A waveguide of width 4 with one bulge

x | 0 | 3 | 6 | 8 | 12 | 16 | 18 | 19 | 21 | 23 | 26 | 30 | 31
ceiling | 4 | 3 | 5 | 5 | 7 | 7 | 5 | 2 | 3 | 2 | 4 | 2 | 4
floor | 0 | 0 | 0 | 0 | 0 | 0 | 0 | 0 | 0 | 0 | 0 | 0 | 0

Two hard walls run straight between these heights, and level beyond them. Bound the eigenvalues λₙ of −∇² below the continuum.

Bounds are rounded outwards (lower ones down, upper ones up), and all levels with the potential V are rounded down. Gaps and percentages come from the printed numbers.

The continuum's edge is π²/16 = 0.6168503. A cross-section of width w costs at least V = π²/w², so the lowest level of −f″ + Vf is a lower bound. Trial states f(x) times the local transverse ground state instead see W = V + (π²(a² + ab + b²)/3 + (a − b)²/4)/w², where a and b are the floor's and ceiling's slopes. So every level of −f″ + Wf is an upper bound (Born–Huang).

x | w | a, b | Ww²
0 to 3 | 4 to 3 | 0, −1/3 | 28π²/27 + 1/36 = 10.26
3 to 6 | 3 to 5 | 0, 2/3 | 31π²/27 + 1/9 = 11.44
6 to 8 | 5 | 0, 0 | π² = 9.870
8 to 12 | 5 to 7 | 0, 1/2 | 13π²/12 + 1/16 = 10.75
12 to 16 | 7 | 0, 0 | π² = 9.870
16 to 18 | 7 to 5 | 0, −1 | 4π²/3 + 1/4 = 13.41
18 to 19 | 5 to 2 | 0, −3 | 4π² + 9/4 = 41.73
19 to 21 | 2 to 3 | 0, 1/2 | 13π²/12 + 1/16 = 10.75
21 to 23 | 3 to 2 | 0, −1/2 | 13π²/12 + 1/16 = 10.75
23 to 26 | 2 to 4 | 0, 2/3 | 31π²/27 + 1/9 = 11.44
26 to 30 | 4 to 2 | 0, −1/2 | 13π²/12 + 1/16 = 10.75
30 to 31 | 2 to 4 | 0, 2 | 7π²/3 + 1 = 24.03

At the energy edge − κ², the solution that decays on the left starts with f′/f = κ. By Sturm, a level lies lower exactly if f has a node or ends with f′/f < −κ. In unit steps, integrate with each step's least V at κ = 0.6, and with its largest W at κ = 0.54. The integration carries unrounded values.

to x | w there | least V | f′/f | largest W | f′/f
1 | 11/3 | 0.617 | 0.600 | 0.763 | 0.627
2 | 10/3 | 0.734 | 0.667 | 0.924 | 0.740
3 | 3 | 0.888 | 0.767 | 1.140 | 0.874
4 | 11/3 | 0.734 | 0.709 | 1.271 | 0.958
5 | 13/3 | 0.526 | 0.579 | 0.851 | 0.774
6 | 5 | 0.395 | 0.457 | 0.609 | 0.605
7 | 5 | 0.395 | 0.410 | 0.395 | 0.423
8 | 5 | 0.395 | 0.389 | 0.395 | 0.347
9 | 11/2 | 0.326 | 0.331 | 0.430 | 0.336
10 | 6 | 0.274 | 0.262 | 0.356 | 0.275
11 | 13/2 | 0.234 | 0.189 | 0.299 | 0.194
12 | 7 | 0.201 | 0.111 | 0.255 | 0.101
13 | 7 | 0.201 | 0.049 | 0.201 | −0.025
14 | 7 | 0.201 | −0.007 | 0.201 | −0.158
15 | 7 | 0.201 | −0.064 | 0.201 | −0.345
16 | 7 | 0.201 | −0.129 | 0.201 | −0.740
17 | 6 | 0.201 | −0.214 | 0.372 | −2.552
18 | 5 | 0.274 | −0.249 | 0.536 | node
19 | 2 | 0.395 | −0.154 | 10.432 | –
20 | 5/2 | 1.579 | 0.883 | 2.689 | –
21 | 3 | 1.097 | 0.911 | 1.721 | –
22 | 5/2 | 1.097 | 0.916 | 1.721 | –
23 | 2 | 1.579 | 1.124 | 2.689 | –
24 | 8/3 | 1.388 | 1.071 | 2.861 | –
25 | 10/3 | 0.888 | 0.844 | 1.609 | –
26 | 4 | 0.617 | 0.664 | 1.030 | –
27 | 7/2 | 0.617 | 0.619 | 0.878 | –
28 | 3 | 0.806 | 0.711 | 1.195 | –
29 | 5/2 | 1.097 | 0.880 | 1.721 | –
30 | 2 | 1.579 | 1.120 | 2.689 | –
31 | 4 | 0.617 | 0.720 | 6.007 | –

The first ends above −0.6 with no node, so no level is below 0.2568. The second has a node, so λ₁ ≤ 0.3253. These and finer steps give these levels, where with V only the first is a bound:

step | levels with V | with W
1 | 0.2681, 0.4285, 0.5965 | 0.3135, 0.5267
1/4 | 0.2770, 0.4500 | 0.3019, 0.5030
1/32 | 0.2799, 0.4567 | 0.2990, 0.4969

Cutting off a lead 1.5 widths down with a Robin wall of coefficient κ leaves a tail that costs at least its threshold minus κ². So λₙ is at least the smaller of that and the cut region's n-th level, which finite elements bound by Lehmann–Goerisch. The same functions, with tails that decay at the rate κ, give upper bounds. Binding is the edge minus the upper bound.

n | κ | lower | upper | binding/edge | gap/binding
1 | 0.5669 | 0.295333 | 0.295334 | 52.1% | 0.00031%
2 | 0.3604 | 0.486900 | 0.486901 | 21.1% | 0.00077%

Neumann cuts at x = 0 and 31 leave level 3 at or above 0.6854, so exactly two levels lie below the edge. Of the binding energies of the first two, in steps of 1/32, V gives 105% and 123%, and W gives 99% and 92%.